Electron capture from Li²⁺ (n = 3) into N⁶⁺ (n = 6)

An electron in ℝ³ has H = −½Δ − 7/r_A − 3/r_B in atomic units, with A and B fixed R apart. In ξ = (r_A+r_B)/R and η = (r_B−r_A)/R, the level 8kσ of NLi⁹⁺ has axial angular momentum m = 0, no node in ξ and 7 nodes in η, and 9lσ has one more in η (the names are those of the united atom). How close do their energies E come for 17 ≤ R ≤ 27?

Bounds are rounded outwards (lower ones down, upper ones up). Percentages and the tables' bounds on the gap come from the printed numbers.

A's n = 6 parabolic state with n₁ = 0, n₂ = 5 has E ≈ −49/72 − 3/R − 135/(7R²) − 6210/(49R³), and B's n = 3 state with n₂ = 2 has E ≈ −1/2 − 7/R − 21/R² − 56/R³. To order 1/R these uncertified curves meet at 4/(13/72) = 22.2, and with all their terms at 21.8. Their combinations have 5 + 2 = 7 or 8 nodes in η.

With E = −2p²/R², 2r_Ar_B(H−E) is the sum of X = −∂(ξ²−1)∂ + p²(ξ²−1) − 10Rξ on ξ > 1 and Y = −∂(1−η²)∂ + p²(1−η²) − 4Rη on |η| < 1. Both levels use X's lowest eigenvalue α, with Y's eighth or ninth β. Those never coincide, so 8kσ and 9lσ can't cross. As α + β grows with p and vanishes at a level, the level is above a trial energy exactly when α + β > 0 there. On Laguerre and Legendre series, X and Y are diagonal plus a sum of squares. Dropping the squares beyond a cut gives exact floors under α and β, and zeroing the coefficients beyond it gives ceilings.
At R = 21.8 and p = 14.45, 8kσ has α ≤ −196.5 and β ≤ 196.0, so α + β ≤ −0.5, and 9lσ has α ≥ −196.6 and β ≥ 197.1, so α + β ≥ 0.5. In Y, 208.8(1−η²) − 87.20η crests at η = −0.21 with the value 217.9, 22.0 above 8kσ's β ≈ 195.9, so the electron has to tunnel from B to A.

At 21.8, cuts at N Laguerre and L Legendre terms give:
N | L | 8kσ | 9lσ | apart by at least | time
2 | 12 | [−2.78, −0.87] | [−1.99, −0.75] | overlap | 10 ms
2 | 14 | [−1.55, −0.87] | [−1.51, −0.80] | overlap | 20 ms
2 | 16 | [−1.23, −0.87] | [−0.92, −0.84] | overlap | 20 ms
2 | 18 | [−0.914, −0.878] | [−0.887, −0.870] | overlap | 20 ms
3 | 20 | [−0.8849, −0.8819] | [−0.8753, −0.8742] | 0.0066 | 20 ms
3 | 23 | [−0.88247, −0.88240] | [−0.87455, −0.87448] | 0.00785 | 20 ms

From 17 to 27 the two trade places. The last column has each one's probability (uncertified) of being on B's side of the crest in Y's potential.
R | 8kσ | 9lσ | gap ≤ | on B
17 | [−1.024, −1.023] | [−0.953, −0.952] | 0.072 | 0.71, 0.31
19 | [−0.953, −0.952] | [−0.920, −0.919] | 0.034 | 0.73, 0.28
21 | [−0.899, −0.898] | [−0.888, −0.887] | 0.012 | 0.57, 0.42
21.8 | [−0.882411, −0.882410] | [−0.874492, −0.874491] | 0.00792 | 0.26, 0.74
23 | [−0.866, −0.865] | [−0.853, −0.852] | 0.014 | 0.02, 0.98
25 | [−0.845, −0.844] | [−0.821, −0.820] | 0.025 | <0.01, >0.99
27 | [−0.828, −0.827] | [−0.793, −0.792] | 0.036 | <0.01, >0.99

A table says nothing between its rows, but the product RE falls as R grows, by the virial theorem. So on a stretch [x, y] the gap is at least (y × 9lσ's floor at y − x × 8kσ's ceiling at x)/y. For instance,
on [26, 27], (26×0.835 − 27×0.793)/27 ≥ 0.0110;
on [25.18, 26], (25.18×0.842 − 26×0.806)/26 ≥ 0.00944;
on [24.53, 25.18], (24.53×0.848 − 25.18×0.818)/25.18 ≥ 0.00810;
on [21.86, 21.96], (21.86×0.8813 − 21.96×0.8717)/21.96 ≥ 0.00558;
on [21.76, 21.86], (21.76×0.8831 − 21.86×0.8735)/21.86 ≥ 0.00556;
on [21.66, 21.76], (21.66×0.8849 − 21.76×0.8752)/21.76 ≥ 0.00563;
on [18.36, 19.34], (18.36×0.973 − 19.34×0.915)/19.34 ≥ 0.00869;
on [17, 18.36], (17×1.023 − 18.36×0.931)/18.36 ≥ 0.0162.
28 stretches prove a gap of at least 0.00500, 60 stretches (2.0 s) prove 0.00730, and 131 stretches (3.8 s) prove 0.00780. So the least gap is in [0.00780, 0.00792], which fixes it to 1.5%; its top end is 1.6% of Li²⁺'s n = 3 binding energy.

The slopes of the two series differ by 4/R² + 3.43/R³ − 212/R⁴ = 0.00781 at R = 21.8. With that, Landau–Zener theory (no bound) gives even odds of capture in one passage at the radial speed π(0.00792)²/(2 ln 2 × 0.00781) = 0.018.